Error bounds on the dipole moment μ_z of H₂BNC

H₂BNC is planar (yz), with B–N–C in that order along the twofold axis z. It has B–H = 1.20 Å, B–N = 1.43 Å, N–C = 1.18 Å and ∠HBN = 119°. Ĥ is the Coulomb Hamiltonian of 8 electrons (12 more are frozen) in 9 orbitals: 1b₂² 1b₁² 7a₁² 2b₂² of Hartree–Fock (RHF) in cc-pVDZ, and the lowest 5 of the 7 virtual combinations closest to the STO-3G space. Its rounded integrals define a finite-basis problem, not the continuum one. Energies are in mEh, with totals counted from E(RHF) = −118.157 Eh. The Fock levels are 1b₂ −584, 1b₁ −530 (69% on N), 7a₁ −493 (92% on C), 2b₂ −463 (33% on N), 2b₁ 136 (68% on B), 3b₂ 274 (66% on C), 3b₁ 359 (44% on C), 8a₁ 574 (53% on B) and 9a₁ 623 (56% on B). Percentages are uncertified weights of orbitals on sets of like atoms and, below, of vectors in excitations i → a of the RHF determinant (only the largest are listed).

ψ is the lowest of 1386 ¹A₁ states (in C₂v), and A is the dipole moment μ_z, Σqz over all charges q, about the centre of nuclear charge (in D). Operators are projected on these states. Enclose ⟨A⟩ in ψ from the means E, a and standard deviations σ, Δ of Ĥ, A in trial states φ: the normalized Møller–Plesset wavefunctions through a given order. A sharp floor under the second level may be used. Bounds are rounded outwards. Widths are taken from the printed bounds; other table entries, intermediate steps and diagnostics use unrounded values.

As an exception, ratios quoted in the text come from the printed numbers. Bounds on sin θ and the margin after ± are rounded up, and the worst-case cos θ down.

The one-electron matrix of A has the rounded eigenvalues −8.09, −6.68, −6.39, −0.99, −0.64, 2.43, 5.94, 7.7, 8.39, and the frozen electrons add 7.73. Filling the unrounded ones from either end with 4 pairs gives A₋ = −36.6 ≤ A ≤ A₊ = 56.7. Shell by shell, RHF gives 7.734 (frozen electrons) + 2×2.801 (1b₂) − 2×1.887 (1b₁) − 2×7.860 (7a₁) + 2×2.106 (2b₂) ≈ −1.95. The determinant's Δ² = 2×3.02² (2b₂ → 3b₂) + 2×2.80² (1b₁ → 2b₁) + 2×1.27² (7a₁ → 8a₁) + 2×0.990² (1b₁ → 3b₁) + 2×0.845² (7a₁ → 9a₁) + 2×0.791² (1b₂ → 3b₂) ≈ 6.5², and its σ² = 291² is 15% 1b₁ 2b₂ → 3b₂ 3b₁, 15% 1b₂ 1b₁ → 3b₂ 3b₁ and 12% 1b₁² → 3b₁². The second ¹A₁ level (60% 1b₁ → 2b₁), rounded down, is β = 279. A verified Cholesky factorization of Ĥ − β plus a rank-one term proves that only ψ lies below it (this step needs the whole matrix, and is not timed below).

Write ψ = φ cos θ + χ sin θ, with χ ⊥ φ. Any admixture of levels above β adds to the spread of φ's energy, so (Temple, Eckart) tan θ ≤ σ/(β − E), which for order 1 is 111.0/(279 + 58.2): at worst, sin θ = 0.313 and cos θ = 0.9497. If B ⪰ 0 has mean b in φ, Cauchy–Schwarz gives ⟨B⟩ ≥ ⟨ψ|B|φ⟩²/b ≥ (b cos θ − Δ sin θ)²/b for a positive bracket (Weinhold). Here a = −2.03 and Δ = 5.659. For B = A + 36.6 the bracket is 34.57×0.9497 − 5.659×0.313 = 31.06, so ⟨A⟩ ≥ −36.6 + 31.06²/34.57 ≈ −8.7. For B = 56.7 − A the bracket is 58.73×0.9497 − 5.659×0.313 = 54.00, so ⟨A⟩ ≤ 56.7 − 54.00²/58.73 ≈ 7.1. Without Δ, the bound a ± (A₊ − A₋) sin θ = −2.03 ± 29.2 is 3.7 times as wide.

The same steps for each trial state, with the milliseconds taken to find it, give:
φ | dimension | ms | E | σ | a | Δ | sin θ ≤ | lower | upper
RHF | 1 | <0.1 | 0.0 | 291 | −1.95 | 6.47 | 0.723 | −25.9 | 34.8
order 1 | 68 | 2 | −58.2 | 111 | −2.03 | 5.66 | 0.313 | −8.7 | 7.1
order 2 | 726 | 3 | −65.7 | 39.3 | −2.32 | 5.57 | 0.114 | −4.1 | −0.3
order 3 | 1339 | 4 | −66.8 | 17.9 | −2.29 | 5.51 | 0.0518 | −3.0 | −1.5
order 4 | 1386 | 5 | −67.0 | 8.30 | −2.30 | 5.50 | 0.0240 | −2.59 | −2.00
order 6 | 1386 | 6 | −67.0 | 2.05 | −2.29 | 5.49 | 0.00592 | −2.36 | −2.21
order 8 | 1386 | 8 | −67.0 | 0.521 | −2.282 | 5.49 | 0.00151 | −2.299 | −2.265

The RHF value, −1.9461, is first excluded by order 4, and order 8 proves that correlation in this space lowers ⟨A⟩ by 0.318 to 0.353 D. ⟨A⟩ is negative, as order 2 is the first to prove. The width at order 8 is 10% of 0.335, the distance from RHF's −1.946 to the uncertified true −2.281.

Diagonalization (uncertified) gives E₀ = −67.02 and ⟨A⟩ = −2.2811, and locates the slack. For some of the trial states, the table compares the bound on sin θ that an exact E₀ would allow with the true value, and then shows what the error χ is made of and how much it changes ⟨A⟩:
φ | E − E₀ | Eckart's √((E − E₀)/(β − E₀)) | true sin θ | χ | unsigned cosine of χ and (A − a)φ | linear term, sin 2θ ⟨χ, Aφ⟩ | ⟨A⟩ − a
order 1 | 8.8 | 0.16 | 0.093 | 46% doubles | 0.26 | −0.28 | −0.25
order 2 | 1.3 | 0.062 | 0.037 | 60% doubles | 0.084 | 0.034 | 0.037
order 3 | 0.26 | 0.028 | 0.017 | 43% doubles | 0.038 | 0.0069 | 0.0078
order 4 | 0.060 | 0.014 | 0.0080 | 42% doubles | 0.21 | 0.018 | 0.018
order 6 | 0.0036 | 0.0033 | 0.0019 | 41% doubles | 0.21 | 0.0044 | 0.0044

At order 2, the bound on sin θ is 3.1 times the truth: it allows for an error only 346 above E₀, while the root-mean-square excitation is 1070. For order 2, (A − a)φ is 93% singles and χ mainly doubles, and taking the two as parallel overstates the linear term 12-fold.

With order 8's sin θ ≤ 0.00151, other observables are bounded too:
observable | range | RHF | a | Δ | lower | upper
electron repulsion, Σ1/r_ij over pairs of the 8 active electrons (in Eh) | [8.33, 13.58] | 9.6146 | 9.4955 | 0.431 | 9.4941 | 9.4969
inverse-distance sum at C, Σ1/r over the active electrons, with r measured from the C nucleus (in a₀⁻¹) | [1.79, 5.96] | 3.9261 | 3.9659 | 0.351 | 3.9647 | 3.9670

Varying N–C, with new orbitals, order 8 gives:
N–C | β − E | σ | sin θ ≤ | range | a | Δ | lower | upper
1.00 Å | 441 | 0.234 | 0.000531 | [−33.5, 56.9] | −3.036 | 4.95 | −3.042 | −3.031
1.18 Å | 346 | 0.521 | 0.00151 | [−36.6, 56.7] | −2.282 | 5.49 | −2.299 | −2.265
1.40 Å | 238 | 5.57 | 0.0234 | [−41.3, 50.1] | −1.32 | 6.31 | −1.65 | −1.00
1.60 Å | 141 | 303 | 0.907 | [−47.7, 45.9] | −1.2 | 7.23 | −44.1 | 42.2
1.90 Å | 90 | 66.0 | 0.593 | [−55, 49] | 0.2 | 7.48 | −26 | 25

So ⟨A⟩ rises at each step up to 1.40 Å.